Consistent marginals for the spin-(2, ½) XXZ bond-alternating chain

Each cell n ∈ ℤ has spins aₙ and bₙ of lengths 2 and ½ (ħ = 1), and

H = Σₙ [aˣₙbˣₙ + aʸₙbʸₙ + 0.5 aᶻₙbᶻₙ + 0.75 (bˣₙaˣₙ₊₁ + bʸₙaʸₙ₊₁) + 0.375 bᶻₙaᶻₙ₊₁].

Bound the ground-state energy per cell, e, by requiring a cluster's density matrix to look translation invariant.

Gaps and percentages come from the printed, rounded numbers, unless stated otherwise.

On the consecutive sites a₁, b₁, a₂, b₂, a₃ (written a₁…a₃), sharing each term equally among its copies gives

K = (1/2) (aˣ₁bˣ₁ + aʸ₁bʸ₁ + aˣ₂bˣ₂ + aʸ₂bʸ₂) + (1/4) (aᶻ₁bᶻ₁ + aᶻ₂bᶻ₂) + (3/8) (bˣ₁aˣ₂ + bʸ₁aʸ₂ + bˣ₂aˣ₃ + bʸ₂aʸ₃) + (3/16) (bᶻ₁aᶻ₂ + bᶻ₂aᶻ₃),

whose translates add up to H. The lowest sectors of K begin at −2.052562 for total Sᶻ = 0 (74 states), −2.037 for ±1 (70) and −1.991 for ±2 (58). So e ≥ −2.05257 (bounds are verified and rounded outwards). Averaged over translations, the true state has the same reduced density matrix (marginal) on a₁b₁a₂ and a₂b₂a₃, and minimizing ⟨K⟩ under that condition raises the bound to −2.04649. To see what matters, each row below requires one more operator to have the same mean on all its copies in the cluster. Each was picked for its gain and simplicity, from up to 13 tried at that step. Any last rows that gained almost nothing are left out.

operator | copies' means in the previous optimal density matrix | e ≥ | part of the full gain so far | lost if only this row is dropped (from unrounded values)
(aᶻₙ)² | 0.68, 0.82, 0.65 | −2.04997 | 43% | 23%
bˣₙaˣₙ₊₁ + bʸₙaʸₙ₊₁ | −1.034, −1.083 | −2.04777 | 79% | 4%
(aₙ·aₙ₊₁)² | 15.63, 15.77 | −2.04713 | 89% | 4%
bᶻₙaᶻₙ₊₁ | −0.120, −0.114 | −2.04705 | 91% | 2%
{bₙ·aₙ, aₙ·aₙ₊₁} (anticommutator) | −9.943, −9.924 | −2.04700 | 92% | 0.7%

The multipliers of these conditions add terms that cancel between translates. Rounded, they give the certificate

K′ = 0.5 (aˣ₁bˣ₁ + aʸ₁bʸ₁) + 0.5 (aˣ₂bˣ₂ + aʸ₂bʸ₂) + 0.25 aᶻ₁bᶻ₁ + 0.25 aᶻ₂bᶻ₂ + 0.435 (bˣ₁aˣ₂ + bʸ₁aʸ₂) + 0.315 (bˣ₂aˣ₃ + bʸ₂aʸ₃) + 0.15 bᶻ₁aᶻ₂ + 0.225 bᶻ₂aᶻ₃ − 0.01 (aᶻ₁)² + 0.02 (aᶻ₂)² − 0.01 (aᶻ₃)² − 0.01 (a₁·a₂)² + 0.01 (a₂·a₃)² − 0.005 {b₁·a₁, a₁·a₂} + 0.005 {b₂·a₂, a₂·a₃}.

The lowest sectors of K′ begin at −2.04738 for total Sᶻ = 0, −2.043 for ±1 and −2.018 for ±2. So e ≥ −2.04738. The last row's −2.04700 uses the multipliers before rounding, and the full −2.04649 uses all the conditions, in separate certificates.

Matrix-product states of bond dimension χ give e ≤ −2.010 (χ = 2), −2.019 (χ = 4), −2.020 (χ = 8) and −2.021 (χ = 16 to 32). The best product state found has −1.750, so the correlation energy is about 0.271. The table's three lower bounds impose no condition, equal means for the terms of H, and equal marginals. The gap from the third to −2.021 is given relative to the correlation energy.

best cluster tried of each length | states | no condition | terms of H | marginals | gap | time
a₁b₁a₂ | 50 | −2.075 | −2.075 | −2.075 | 20% | 0.05 s
a₁…b₂ | 100 | −2.131 | −2.075 | −2.075 | 20% | 0.08 s
a₁…a₃ | 500 | −2.05257 | −2.049 | −2.04649 | 9.4% | 0.6 s
a₁…b₃ | 1000 | −2.083 | −2.044 | −2.041 | 7.4% | 2 s

Hence −2.041 ≤ e ≤ −2.021. The lower bound comes from the marginals on a₁…b₃, by a separate certificate that is not printed. On a₁…b₃, operators outside H close 13% of the gap left at −2.044.

uncertified mean | optimum on 5 spins | on 6 | trial state
aˣₙbˣₙ + aʸₙbʸₙ | −1.124 | −1.125 | −1.113
aᶻₙbᶻₙ | −0.165 | −0.168 | −0.177
bˣₙaˣₙ₊₁ + bʸₙaʸₙ₊₁ | −1.061 | −1.052 | −1.032
bᶻₙaᶻₙ₊₁ | −0.118 | −0.113 | −0.121
(aᶻₙ)² | 0.777 | 0.797 | 0.858
(aₙ·aₙ₊₁)² | 15.668 | 15.521 | 15.285
{bₙ·aₙ, aₙ·aₙ₊₁} | −9.930 | −9.849 | −9.655

The optimum has entropy 0.42 bits on a₁…a₃ but 1.97 on a₁b₁a₂, a drop that no translation-invariant state can have. On a₁…b₃ the drop is 0.91 bits.

With coefficient g on O = bᶻₙaᶻₙ₊₁, equal marginals within a₁…a₃ and freshly optimized trial states with χ ≤ 16 give:

g | e ≥ | e ≤ | product state | gap | ⟨O⟩ at the optimum | in the trial state
0.1875 | −2.026 | −2.000 | −1.750 | 10% | −0.101 | −0.102
0.375 | −2.04649 | −2.021 | −1.750 | 9.4% | −0.118 | −0.121
0.5625 | −2.071 | −2.045 | −1.750 | 8.8% | −0.134 | −0.140
0.75 | −2.097 | −2.073 | −1.750 | 7.4% | −0.149 | −0.160
1.125 | −2.157 | −2.142 | −1.750 | 3.8% | −0.174 | −0.209